Certified correlations of the spin-½ XXZ trimerized chain

Each cell n ∈ ℤ has spins aₙ, bₙ and cₙ of length ½ (ħ = 1), and

H = Σₙ [aˣₙbˣₙ + aʸₙbʸₙ + bˣₙcˣₙ + bʸₙcʸₙ + 0.25 (aᶻₙbᶻₙ + bᶻₙcᶻₙ) + 0.5 (cˣₙaˣₙ₊₁ + cʸₙaʸₙ₊₁) + 0.125 cᶻₙaᶻₙ₊₁].

Bound the mean of O = aᶻₙbᶻₙ, averaged over n, in every ground state, and then other correlations.

Bounds are rounded outwards (lower ones down, upper ones up). Widths come from the printed bounds.

The spectrum of O runs from −0.25 to 0.25. A matrix-product state of bond dimension χ = 48 has energy at most U = −0.8815 per cell. A ground state of H is a trial state for H + tΣₙO, so if that operator's energy is at least L(t), then t⟨O⟩ ≥ L(t) − U.

For t = 2, that operator is the sum of the translates of

K = 0.75 (aˣ₁bˣ₁ + aʸ₁bʸ₁) + 0.25 (aˣ₂bˣ₂ + aʸ₂bʸ₂) + bˣ₁cˣ₁ + bʸ₁cʸ₁ + 1.5 aᶻ₁bᶻ₁ + 0.75 aᶻ₂bᶻ₂ + 0.25 bᶻ₁cᶻ₁ + 0.5 (cˣ₁aˣ₂ + cʸ₁aʸ₂) + 0.125 cᶻ₁aᶻ₂.

The sectors of K begin at −1.267 for total Sᶻ = ±½, −0.686 for ±3/2 and 0.65625 for ±5/2. So ⟨O⟩ ≥ (−1.267 + 0.8815)/2 ≥ −0.193.

For t = −1, take

K = aˣ₁bˣ₁ + aʸ₁bʸ₁ + bˣ₁cˣ₁ + bʸ₁cʸ₁ − 0.75 aᶻ₁bᶻ₁ + 0.25 bᶻ₁cᶻ₁ + 0.5 (cˣ₁aˣ₂ + cʸ₁aʸ₂) + 0.125 cᶻ₁aᶻ₂.

The sectors of K begin at −0.840 for total Sᶻ = 0, −0.757 for ±1 and −0.09375 for ±2. So ⟨O⟩ ≤ (−0.840 + 0.8815)/(−1) ≤ −0.041.

Averaged over translations, any state's density matrix on the consecutive sites a₁, b₁, c₁, a₂, b₂, c₂, a₃, b₃, c₃ (written a₁…c₃) has equal marginals on its first and last six spins. Minimizing the energy over all such matrices, at round values of t picked with hindsight from the optimization below, gives:

t | L(t) | ⟨O⟩
−1 | −0.803 | ≤ −0.078
−0.5 | −0.837 | ≤ −0.089
−0.2 | −0.8673 | ≤ −0.071
0.2 | −0.9188 | ≥ −0.187
0.5 | −0.964 | ≥ −0.165
1 | −1.048 | ≥ −0.167

With t optimized for each side, and shown rounded, the interval closes as follows. Each row rests on separate certificates, which are not printed. Widths are fractions of the operator's spectral range.

best cluster tried of each length, by L(0) | L(0) | best t (lower, upper) | ⟨O⟩ | width | time
a₁…a₂ | −0.989 | 13, −1.344 | −0.249 to −0.050 | 40% | 0.07 s
a₁…b₂ | −0.919 | 1.45, −0.94 | −0.191 to −0.060 | 26% | 0.1 s
a₁…c₂ | −0.918 | 1.45, −0.96 | −0.190 to −0.062 | 26% | 0.1 s
a₁…a₃ | −0.901 | 0.96, −0.667 | −0.180 to −0.082 | 20% | 0.2 s
a₁…b₃ | −0.900 | 0.92, −0.65 | −0.179 to −0.083 | 19% | 0.6 s
a₁…c₃ | −0.892 | 0.63, −0.51 | −0.164 to −0.090 | 15% | 2 s

Without any U, a₁…c₃ allows −0.25 to 0.25; with U = −0.62499 (χ = 1), −0.249 to 0.109; with U = −0.865 (χ = 2), −0.183 to −0.065; with U = −0.8792 (χ = 4), −0.167 to −0.086.

The same method bounds other means. The last two columns, from the density matrix that gives L(0) and from the trial state, are uncertified.

operator | spectral range | proved on a₁…c₃ | width | at L(0) | trial state
aˣₙbˣₙ + aʸₙbʸₙ | 1 | −0.388 to −0.290 | 9.8% | −0.342 | −0.342
aᶻₙbᶻₙ | 0.5 | −0.164 to −0.090 | 15% | −0.129 | −0.129
cˣₙaˣₙ₊₁ + cʸₙaʸₙ₊₁ | 1 | −0.316 to −0.210 | 11% | −0.267 | −0.248
cᶻₙaᶻₙ₊₁ | 0.5 | −0.122 to −0.042 | 16% | −0.085 | −0.075
aᶻₙcᶻₙ | 0.5 | −0.020 to 0.055 | 15% | 0.018 | 0.018
aˣₙcˣₙ + aʸₙcʸₙ | 1 | 0.167 to 0.256 | 8.9% | 0.213 | 0.213
bᶻₙaᶻₙ₊₁ | 0.5 | −0.024 to 0.046 | 14% | 0.011 | 0.010
bˣₙaˣₙ₊₁ + bʸₙaʸₙ₊₁ | 1 | 0.106 to 0.218 | 11% | 0.164 | 0.153
aᶻₙaᶻₙ₊₁ | 0.5 | −0.072 to 0.009 | 16% | −0.030 | −0.024

These averages over n have consequences. The spins aₙ and bₙ are entangled for at least some n, as −0.29 < −0.25, the limit for separable states. The signs of ⟨aᶻₙcᶻₙ⟩, ⟨bᶻₙaᶻₙ₊₁⟩ and ⟨aᶻₙaᶻₙ₊₁⟩ stay open.